Certified correlations of a spin-½ Heisenberg strip with three sites, one square and two pentagons per cell

Each cell n ∈ ℤ has spins aₙ, bₙ and cₙ of length ½ (ħ = 1), and

H = Σₙ [aₙ·bₙ + bₙ·cₙ + aₙ·bₙ₊₁ + bₙ·cₙ₊₁ + cₙ·aₙ₊₁].

Bound the mean of O = aₙ·cₙ, averaged over n, in every ground state, and then other correlations.

Bounds are rounded outwards (lower ones down, upper ones up). Widths come from the printed bounds.

The spectrum of O runs from −0.75 to 0.25. A matrix-product state of bond dimension χ = 48 has energy at most U = −1.6056 per cell. A ground state of H is a trial state for H + tΣₙO, so if that operator's energy is at least L(t), then t⟨O⟩ ≥ L(t) − U.

For t = 2, that operator is the sum of the translates of

K = a₂·b₂ + b₂·c₂ + a₂·b₃ + b₁·c₂ + 0.5 c₁·a₂ + 0.5 c₂·a₃ + 2 a₂·c₂.

The sectors of K begin at −2.2331 for total spin ½, −2.196 for 3/2, −1.608 for 5/2 and 1.75 for 7/2. So ⟨O⟩ ≥ (−2.234 + 1.6056)/2 ≥ −0.315.

Averaged over translations, any state's density matrix on the consecutive sites c₁, a₂, b₂, c₂, a₃, b₃, c₃, a₄, b₄, c₄, a₅ (written c₁…a₅) has equal marginals on its first and last eight spins. Minimizing the energy over all such matrices, at round values of t picked with hindsight from the optimization below, gives:

t | L(t) | ⟨O⟩
−2 | −1.823 | ≤ 0.109
−1 | −1.703 | ≤ 0.098
−0.5 | −1.674 | ≤ 0.137
0.5 | −1.708 | ≥ −0.205
1 | −1.781 | ≥ −0.176
2 | −2.077 | ≥ −0.236

With t optimized for each side, and shown rounded, the interval closes as follows. Each row rests on separate certificates, which are not printed. Widths are fractions of the operator's spectral range.

best cluster tried of each length, by L(0) | L(0) | best t (lower, upper) | ⟨O⟩ | width | time
a₁…c₂ | −2.369 | 3.34, −5.42 | −0.397 to 0.218 | 62% | 0.07 s
b₁…b₃ | −1.941 | 1.78, −6.0 | −0.294 to 0.232 | 53% | 0.07 s
c₁…a₄ | −1.929 | 1.73, −3.6 | −0.278 to 0.186 | 46% | 0.1 s
a₁…c₃ | −1.755 | 1.39, −2.0 | −0.245 to 0.131 | 38% | 0.2 s
a₁…a₄ | −1.740 | 1.35, −1.8 | −0.229 to 0.120 | 35% | 0.7 s
c₁…a₅ | −1.674 | 0.909, −1.16 | −0.175 to 0.096 | 27% | 4 s

Without any U, c₁…a₅ allows −0.75 to 0.25; with U = −0.957 (χ = 1), −0.543 to 0.25; with U = −1.298 (χ = 2), −0.389 to 0.227; with U = −1.418 (χ = 4), −0.322 to 0.193; with U = −1.522 (χ = 8), −0.251 to 0.151.

The same method bounds other means. The last two columns, from the density matrix that gives L(0) and from the trial state, are uncertified.

operator | spectral range | proved on c₁…a₅ | width | at L(0) | trial state
aₙ·bₙ | 1 | −0.411 to −0.078 | 33% | −0.235 | −0.244
aₙ·bₙ₊₁ | 1 | −0.532 to −0.194 | 34% | −0.390 | −0.360
cₙ·aₙ₊₁ | 1 | −0.559 to −0.249 | 31% | −0.422 | −0.398
aₙ·cₙ | 1 | −0.175 to 0.096 | 27% | −0.032 | −0.026
bₙ·aₙ₊₁ | 1 | −0.064 to 0.189 | 25% | 0.078 | 0.070
aₙ·aₙ₊₁ | 1 | −0.035 to 0.179 | 21% | 0.096 | 0.085
bₙ·bₙ₊₁ | 1 | 0.004 to 0.178 | 17% | 0.105 | 0.105
cₙ·aₙ₊₂ | 1 | −0.372 to 0.037 | 41% | −0.162 | −0.130
aₙ·cₙ₊₁ | 1 | 0.044 to 0.247 | 20% | 0.177 | 0.163

The signs of ⟨aₙ·cₙ⟩, ⟨bₙ·aₙ₊₁⟩, ⟨aₙ·aₙ₊₁⟩ and ⟨cₙ·aₙ₊₂⟩ stay open.